Bounds on the lowest ²B₃u and ⁴B₁g levels of He₂H₂³⁺ (square, R = 0.8 bohr)

Three electrons move in the continuum around fixed nuclei: He(1), H(1), He(2) and H(2) go round a square of side R, where R = 0.8. In atomic units Ĥ = h₁ + h₂ + h₃ + 1/r₁₂ + 1/r₁₃ + 1/r₂₃, with h = −∇²/2 − 2/r_He(1) − 1/r_H(1) − 2/r_He(2) − 1/r_H(2). Energies omit the nuclear repulsion, 4·2/0.8 + 1/1.1314 + 4/1.1314 ≈ 14.419. The point group is D2h, with He(1) at (0.57, 0, 0), H(1) at (0, 0.57, 0), He(2) at (−0.57, 0, 0) and H(2) at (0, −0.57, 0). In each of the sectors ²B₃u (transforming like x) and ⁴B₁g (transforming like xy), the levels are E₀ ≤ E₁ ≤ …, with each multiplet counted once. Enclose E₀.

Bounds are rounded outwards (lower ones and ρ down, upper ones up). Percentage gaps come from the printed numbers.

The simplest bound unites the centres. With the hydrogen-like g_A = −∇²/2 − 6/r_A, h = (1/3)g_He(1) + (1/6)g_H(1) + (1/3)g_He(2) + (1/6)g_H(2), so dropping the repulsion and filling each g's shells gives at least −40.5 for doublets (1s² 2s) and −27 for quartets (1s 2s 2p). The states of h below −0.93 are counted by the eigenvalues above 1 of its Birman–Schwinger kernel. Expanding that in 2024 Sturmians, with a bound on the rest, shows that eigenvalue number 30 is at most 0.955, so there are only 29: 7×ag + 5×b₃u + 5×b₂u + 5×b₁u + 2×b₁g + 2×b₂g + 2×b₃g + au. Gaussian orbitals |i⟩ approximate those, and 3×ag + b₁g + b₂g + b₃g + b₃u + b₁u + b₂u more allow for correlation. Bounds on their residuals prove h ≥ Σ eᵢ|i⟩⟨i| − 0.93(1 − P), where P projects on all 38. These are the main ones used below, with their radius about the centre of charge, their mean inverse distance from each kind of centre (which shows where they sit) and their e:

orbital | √⟨r²⟩ | ⟨1/r_He(1)⟩ | ⟨1/r_H(1)⟩ | e
1ag | 0.716 | 1.66 | 1.46 | −6.931
1b₃u | 0.947 | 1.68 | 1.08 | −4.800
1b₂u | 1.10 | 1.00 | 1.35 | −3.873
1b₁u | 1.26 | 0.91 | 0.90 | −3.308
2ag | 1.8 | 0.73 | 0.71 | −2.667
1b₁g | 1.8 | 0.68 | 0.68 | −2.052
2b₃u | 2.3 | 0.65 | 0.54 | −1.996
2b₂u | 2.5 | 0.51 | 0.60 | −1.789
3b₃u | 3.1 | 0.40 | 0.39 | −1.156
3b₂u | 3.1 | 0.39 | 0.39 | −1.154
4b₃u | 3.2 | 0.37 | 0.36 | −1.118
4b₂u | 3.3 | 0.36 | 0.37 | −1.102

Without repulsion a configuration has its bare energy, the sum of its e. Bazley's projection restores part of the repulsion: by Cauchy–Schwarz, 1/r₁₂ is at least the operator that is (Q r₁₂ Q)⁻¹ on a set Q of orbital pairs and 0 elsewhere. One use of it is to split Ĥ into pairs, as half the sum of hᵢ + hⱼ + 2/rᵢⱼ. Each term is then above −10.066 (³B₃u) as a triplet and −11.458 (¹Ag) as a singlet. That gives (3/4)(−10.066 − 11.458) ≥ −16.143 for doublets, which have on average 3/2 pairs of each kind, and (3/2)(−10.066) ≥ −15.099 for quartets, whose three pairs are all triplets. With the three projected repulsions kept together, a state with an electron outside P is only known to lie above the other two electrons' bound plus that electron's −0.93. That is a ceiling on the bounds, at −12.608 − 0.93 = −13.538 for doublets and −10.881 − 0.93 = −11.811 for quartets. With all pairs in Q, the sectors with the lowest bounds are:

sector | lowest configuration | bare | configurations | E₀ ≥
²B₃u | (1ag)² 1b₃u | −6.931 − 6.931 − 4.800 = −18.662 | 2356 | −15.513
²B₂u | (1ag)² 1b₂u | −6.931 − 6.931 − 3.873 = −17.735 | 2356 | −14.776
²B₁u | (1ag)² 1b₁u | −6.931 − 6.931 − 3.308 = −17.170 | 2356 | −14.371
²Ag | 1ag (1b₃u)² | −6.931 − 4.800 − 4.800 = −16.531 | 2500 | −14.091
²B₁g | (1ag)² 1b₁g | −6.931 − 6.931 − 2.052 = −15.914 | 2213 | −13.568
⁴B₁g | 1ag 1b₃u 1b₂u | −6.931 − 4.800 − 3.873 = −15.604 | 1051 | −13.169
⁴B₂g | 1ag 1b₃u 1b₁u | −6.931 − 4.800 − 3.308 = −15.039 | 1051 | −12.721
⁴B₃u | 1ag 1b₃u 2ag | −6.931 − 4.800 − 2.667 = −14.398 | 1067 | −12.402
⁴Ag | 1ag 1b₃u 2b₃u | −6.931 − 4.800 − 1.996 = −13.727 | 1065 | −11.947
⁴B₃g | 1ag 1b₂u 1b₁u | −6.931 − 3.873 − 3.308 = −14.112 | 1051 | −11.871

The next bare energies in ²B₃u are (1ag)² 2b₃u at −15.858, (1ag)² 3b₃u at −15.018 and (1ag)² 4b₃u at −14.980. The next bare energies in ⁴B₁g are 1ag 1b₃u 2b₂u at −13.520, 1ag 1b₃u 3b₂u at −12.885 and 1ag 1b₃u 4b₂u at −12.833. With Q limited to pairs of the lowest orbitals (52 s in all), the ceiling and the first two levels' bounds are:

orbitals | ²B₃u ceiling | E₀ ≥ | E₁ ≥ | ⁴B₁g ceiling | E₀ ≥ | E₁ ≥
2 | −13.678 | −15.811 | −14.745 | −11.888 | −14.832 | −12.802
3 | −13.665 | −15.797 | −14.732 | −11.888 | −13.354 | −12.748
4 | −13.659 | −15.791 | −14.726 | −11.888 | −13.354 | −12.748
6 | −13.631 | −15.731 | −14.698 | −11.866 | −13.321 | −12.726
9 | −13.626 | −15.698 | −13.853 | −11.856 | −13.292 | −12.716
13 | −13.620 | −15.691 | −13.847 | −11.856 | −13.274 | −12.081
29 | −13.609 | −15.664 | −13.746 | −11.847 | −13.254 | −11.871
33 | −13.571 | −15.591 | −13.697 | −11.829 | −13.211 | −11.844
38 | −13.538 | −15.513 | −13.648 | −11.811 | −13.169 | −11.813

For a normalized ψ of K symmetrized correlated Gaussians, λ = ⟨Ĥ⟩ is an upper bound and r = (Ĥ − λ)ψ is the residual. If λ < ρ ≤ E₁, then (Ĥ − E₀)(Ĥ − ρ) ≥ 0, which gives Temple's E₀ ≥ λ − ‖r‖²/(ρ − λ). Even with half its kinetic energy, h is certified to stay above −9. So with T the electrons' kinetic energy and any s > 0, Ĥ + c ≥ (T + s)/2 for c = 27 + s/2. Dividing the product by Ĥ + c discounts the residual's short wavelengths, and gives the weighted bound E₀ ≥ λ − μ(ρ + c)/(ρ − λ) for a certified μ ≥ 2⟨r|(T + s)⁻¹|r⟩. Both norms are rounded up far enough to cover the rounding of λ.

²B₃u has ρ = −13.648, s = 5 and c = 29.5:

K | λ | ‖r‖² | μ | Temple's bound | weighted bound | seconds
2 | −15.132 | 16.8 | 0.398 | −26.5 | −19.384 | 0.4
4 | −15.257 | 13.9 | 0.235 | −23.90 | −17.573 | 0.8
8 | −15.333 | 9.79 | 0.105 | −21.15 | −16.321 | 2.0
16 | −15.373 | 6.32 | 0.0360 | −19.04 | −15.704 | 4.9
32 | −15.385 | 3.40 | 0.0121 | −17.35 | −15.496 | 16
64 | −15.3898 | 1.70 | 0.00307 | −16.366 | −15.4178 | 57
128 | −15.39093 | 1.01 | 0.000780 | −15.971 | −15.39803 | 200

In the last row ρ − λ = 1.74293, so the weighted bound subtracts 0.000780·15.852/1.74293 ≤ 0.00710.

⁴B₁g has ρ = −11.813, s = 5 and c = 29.5:

K | λ | ‖r‖² | μ | Temple's bound | weighted bound | seconds
2 | −12.890 | 13.2 | 0.330 | −25.2 | −18.310 | 0.3
4 | −13.022 | 9.68 | 0.168 | −21.03 | −15.480 | 0.6
8 | −13.087 | 6.94 | 0.0729 | −18.54 | −14.100 | 1.7
16 | −13.113 | 4.35 | 0.0281 | −16.46 | −13.496 | 4.7
32 | −13.124 | 2.90 | 0.00806 | −15.34 | −13.233 | 16
64 | −13.1275 | 1.42 | 0.00198 | −14.21 | −13.1542 | 52
128 | −13.12823 | 0.762 | 0.000534 | −13.708 | −13.13542 | 180

In the last row ρ − λ = 1.31523, so the weighted bound subtracts 0.000534·17.687/1.31523 ≤ 0.00719.

Here are the lower bounds together. In brackets is each one's gap to the best upper bound, relative to the ionization energy (the ion's ground energy, from a separate trial function, less this level's upper bound: −12.548 + 15.390 = 2.842 for ²B₃u) and the mean electron repulsion (2.345 for ⁴B₁g).

method | ²B₃u | ⁴B₁g
united centres | −40.5 (884%) | −27 (592%)
bare | −18.662 (115%) | −15.604 (106%)
pairs | −16.143 (26%) | −15.099 (84%)
Bazley, 38 orbitals | −15.513 (4.3%) | −13.169 (1.7%)
Temple | −15.971 (20%) | −13.708 (25%)
weighted | −15.39803 (0.25%) | −13.13542 (0.31%)
E₀ ∈ | [−15.39803, −15.39093] | [−13.13542, −13.12823]

⁴B₁g − ²B₃u is in [2.25551, 2.26980], and the first row whose bound on ⁴B₁g proves that order is "pairs". Adding at least 14.419 for the centres puts ²B₃u above −0.980, at least 3.867 above separated ground-state He + He⁺ + H⁺ + H⁺ (at most −(2 − 5/16)² − 2 ≤ −4.847, by a screened 1s² trial function). Adding at least 14.419 for the centres puts ⁴B₁g above 1.283, at least 5.783 above separated ground-state He⁺ + He⁺ + H + H⁺ (−2 − 2 − 1/2 = −4.5). The lowest doublet is ²B₃u, as the same methods give ²B₂u ≥ −14.776, ²B₁u ≥ −14.371, ²Ag ≥ −14.091 and at least −13.568 in every other sector. The lowest quartet is ⁴B₁g, as the same methods give ⁴B₂g ≥ −12.721, ⁴B₃u ≥ −12.402, ⁴Ag ≥ −11.947 and at least −11.871 in every other sector. The last trial functions have these means, which are not bounds (Σ runs over the electrons or their pairs, and equivalent centres are averaged):

state | kinetic energy | r₁₂ | Σ1/rᵢⱼ | Σ1/r_He(1) | Σ1/r_H(1)
²B₃u | 7.820 | 1.24 | 3.054 | 4.659 | 3.815
⁴B₁g | 8.177 | 1.48 | 2.345 | 4.093 | 3.639